A Schur complement for the three-state quantum Potts model on a tetrahedron

The bonds ⟨ij⟩ are 1–2, 1–3, 1–4, 2–3, 2–4, 3–4. Each site has one of three colours. A bond with equal colours has energy J, and each change of one site's colour has amplitude −h. Enclose the lowest eigenvalue E₀ for
  (a) J = 4; h = 1
  (b) J = −1; h = 2

Bounds, including intermediate ones, are rounded outwards (lower ones down, upper ones up). Percentages come from the rounded numbers as printed.

(a) No off-diagonal element is positive, so by Perron–Frobenius some ground state is nonnegative and has every symmetry. Up to the site permutations (1 2 3 4) and (1 2), and renaming the colours, the amplitudes (with their weights) are ψ₁ on AAAA (3), ψ₂ on AAAB (24), ψ₃ on AABB (18), ψ₄ on AABC (36). The weight w counts the configurations that share an amplitude. H is symmetric for the squared norm Σ wψ², and ⟨H⟩ = Σ wψ(Hψ)/Σ wψ². On the amplitudes, H acts as
  (Hψ)₁ = 24ψ₁ − 8ψ₂
  (Hψ)₂ = −ψ₁ + 11ψ₂ − 3ψ₃ − 3ψ₄
  (Hψ)₃ = −4ψ₂ + 8ψ₃ − 4ψ₄
  (Hψ)₄ = −2ψ₂ − 2ψ₃

Single out ψ₄, which has the lowest diagonal entry. Call its index a, and write Hₐₖ for the coefficient of ψₖ in (Hψ)ₐ. The block Q of the other amplitudes has no positive off-diagonal element. So for any positive vector u, it exceeds the diagonal matrix of the ratios dₖ = (Qu)ₖ/uₖ by a sum of squares. Eliminating those amplitudes then proves H ≥ E, if E is below every dₖ and Σₖ HₐₖHₖₐ/(dₖ − E) ≤ Hₐₐ − E. With u = (1, …, 1) the ratios are 16, 7, 4, and E = −2 passes:
  6/(7 + 2) + 8/(4 + 2) ≤ 2.0000 ≤ 2.

With u = (1, 2, 3) the ratios are 8, 6, 16/3, and E = −1.88 passes:
  6/(6 + 1.88) + 8/(16/3 + 1.88) ≤ 1.8705 ≤ 1.88.

For an upper bound, ψ = (1, 4, 6, 11) has Hψ = (−8, −8, −12, −20) and ⟨H⟩ = (−24 − 768 − 1296 − 7920)/(3 + 384 + 648 + 4356) = −1112/599 ≤ −1.8564. Second-order perturbation theory, Hₐₐ − Σₖ HₐₖHₖₐ/(Hₖₖ − Hₐₐ), gives −6/11 − 1 ≈ −1.545, provably too high.

Hence −1.88 ≤ E₀ ≤ −1.8564, a gap of 0.40% of the trial energy's depth below the best unsymmetrized configuration (at 4). Numerically (uncertified) E₀ ≈ −1.8579, so the lower bound has 94% of the slack.

(b) Now
  (Hψ)₁ = −6ψ₁ − 16ψ₂
  (Hψ)₂ = −2ψ₁ − 5ψ₂ − 6ψ₃ − 6ψ₄
  (Hψ)₃ = −8ψ₂ − 2ψ₃ − 8ψ₄
  (Hψ)₄ = −4ψ₂ − 4ψ₃ − 9ψ₄

Single out ψ₄. With u = (4, 3, 3) the ratios are −18, −41/3, −10, and E = −18.2 passes:
  24/(−41/3 + 18.2) + 32/(−10 + 18.2) ≤ 9.1966 ≤ −9 + 18.2 = 9.2.

With u = (16, 12, 11) the ratios are −18, −79/6, −118/11, and E = −18.15 passes:
  24/(−79/6 + 18.15) + 32/(−118/11 + 18.15) ≤ 9.1272 ≤ −9 + 18.15 = 9.15.

For an upper bound, ψ = (13, 10, 9, 8) has Hψ = (−238, −178, −162, −148) and ⟨H⟩ = (−9282 − 42720 − 26244 − 42624)/(507 + 2400 + 1458 + 2304) ≤ −18.1241. Second-order perturbation theory gives −9 − 6 − 32/7 ≈ −19.571, provably too low.

Hence −18.15 ≤ E₀ ≤ −18.1241, a gap of 0.21% of the trial energy's depth below the best unsymmetrized configuration (at −6). Numerically E₀ ≈ −18.1300, so the lower bound has 77% of the slack.